Consistent marginals for the spin-1 Ising–Heisenberg bond-alternating chain with a field along z

Each cell n ∈ ℤ has spins aₙ and bₙ of length 1 (ħ = 1), and

H = Σₙ [aₙ·bₙ + 2 bᶻₙaᶻₙ₊₁ − aᶻₙ − bᶻₙ].

Bound the ground-state energy per cell, e, by requiring a cluster's density matrix to look translation invariant.

Gaps and percentages come from the printed, rounded numbers, unless stated otherwise.

On the consecutive sites a₁, b₁, a₂, sharing each term equally among its copies gives

K = a₁·b₁ + 2 bᶻ₁aᶻ₂ − (1/2) (aᶻ₁ + aᶻ₂) − bᶻ₁,

whose translates add up to H. The lowest sectors of K begin at −3.279 for total Sᶻ = −1 (6 states), −2.851 for 0 (7) and −(5 + √73)/4 ≈ −3.386001 for 1 (6). So e ≥ −3.38601 (bounds are verified and rounded outwards). Averaged over translations, the true state has the same reduced density matrix (marginal) on a₁ and a₂, and minimizing ⟨K⟩ under that condition raises the bound to −3.219. To see what matters, each row below requires one more operator to have the same mean on all its copies in the cluster. Each was picked for its gain and simplicity, from up to 13 tried at that step.

operator | copies' means in the previous optimal density matrix | e ≥ | part of the full gain so far
(aᶻₙ)² | 0.87, 1.00 | −3.262 | 74%
aᶻₙ | 0.81, 0.93 | −3.219 | 100%

The multipliers of these conditions add terms that cancel between translates. Rounded, they give the certificate

K′ = a₁·b₁ + 2 bᶻ₁aᶻ₂ − aᶻ₁ − bᶻ₁ − 1.5 (aᶻ₁)² + 1.5 (aᶻ₂)².

On |1, 1, −1⟩, |1, 0, 0⟩, |1, −1, 1⟩, |0, 1, 0⟩, |0, 0, 1⟩, |−1, 1, 1⟩ the matrix is [[−3, 0, 0, 0, 0, 0], [0, −2.5, 0, 1, 0, 0], [0, 0, −3, 0, 1, 0], [0, 1, 0, −1, 0, 0], [0, 0, 1, 0, 1.5, 1], [0, 0, 0, 0, 1, 1]]. The lowest sectors of K′ begin at −3.223 for total Sᶻ = −1, −3.137 for 0 and −3.223 for 1. The lowest is a root of 2λ³ + λ² − 16λ + 5. So e ≥ −3.223. The last row's −3.219 uses the multipliers before rounding, in a separate certificate.

On a₁…a₃, equal shares give −3.2964, and equal marginals on a₁b₁a₂ and a₂b₂a₃ give −3.2029.

operator | copies' means in the previous optimal density matrix | e ≥ | part of the full gain so far | lost if only this row is dropped (from unrounded values)
(aᶻₙ)² | 0.87, 0.95, 1.00 | −3.2363 | 64% | 4%
aᶻₙ | 0.82, 0.84, 0.94 | −3.2064 | 96% | 33%
bᶻₙaᶻₙ₊₁ | −0.907, −0.916 | −3.2038 | 99% | 3%

Rounded, the multipliers of these conditions give

K″ = 0.5 a₁·b₁ + 0.5 a₂·b₂ + 1.65 bᶻ₁aᶻ₂ + 0.35 bᶻ₂aᶻ₃ − 0.55 aᶻ₁ − 0.45 aᶻ₂ − 0.5 bᶻ₁ − 0.5 bᶻ₂ − 0.25 (aᶻ₁)² − 0.05 (aᶻ₂)² + 0.3 (aᶻ₃)².

The lowest sectors of K″ begin at −3.20454 for total Sᶻ = −1, −3.190 for 0 and −3.20396 for 1. So e ≥ −3.2046. The last row's −3.2038 uses the multipliers before rounding, and the full −3.2029 uses all the conditions, in separate certificates.

Matrix-product states of bond dimension χ give e ≤ −3.1958 (χ = 2) and −3.2010 (χ = 4 to 32). The best product state found has −3.0000, so the correlation energy is about 0.2010. The table's three lower bounds impose no condition, equal means for the terms of H, and equal marginals. The gap from the third to −3.2010 is given relative to the correlation energy.

best cluster tried of each length | states | no condition | terms of H | marginals | gap | time
a₁b₁a₂ | 27 | −3.38601 | −3.332 | −3.219 | 9.0% | 0.06 s
a₁…b₂ | 81 | −3.225 | −3.219 | −3.219 | 9.0% | 0.1 s
a₁…a₃ | 243 | −3.2964 | −3.2072 | −3.2029 | 0.95% | 0.2 s
a₁…b₃ | 729 | −3.235 | −3.2032 | −3.2029 | 0.95% | 1 s

Hence −3.2029 ≤ e ≤ −3.2010. The lower bound comes from the marginals on a₁…b₃, by a separate certificate that is not printed. On a₁…b₃, operators outside H close 14% of the gap left at −3.2032.

uncertified mean | optimum on 3 spins | on 6 | trial state
aₙ·bₙ | −1.417 | −1.372 | −1.364
bᶻₙaᶻₙ₊₁ | −0.901 | −0.915 | −0.919
aᶻₙ | 0.0001 | 0.000 | 0.958
bᶻₙ | −0.0001 | 0.000 | −0.958
(aᶻₙ)² | 0.949 | 0.958 | 0.959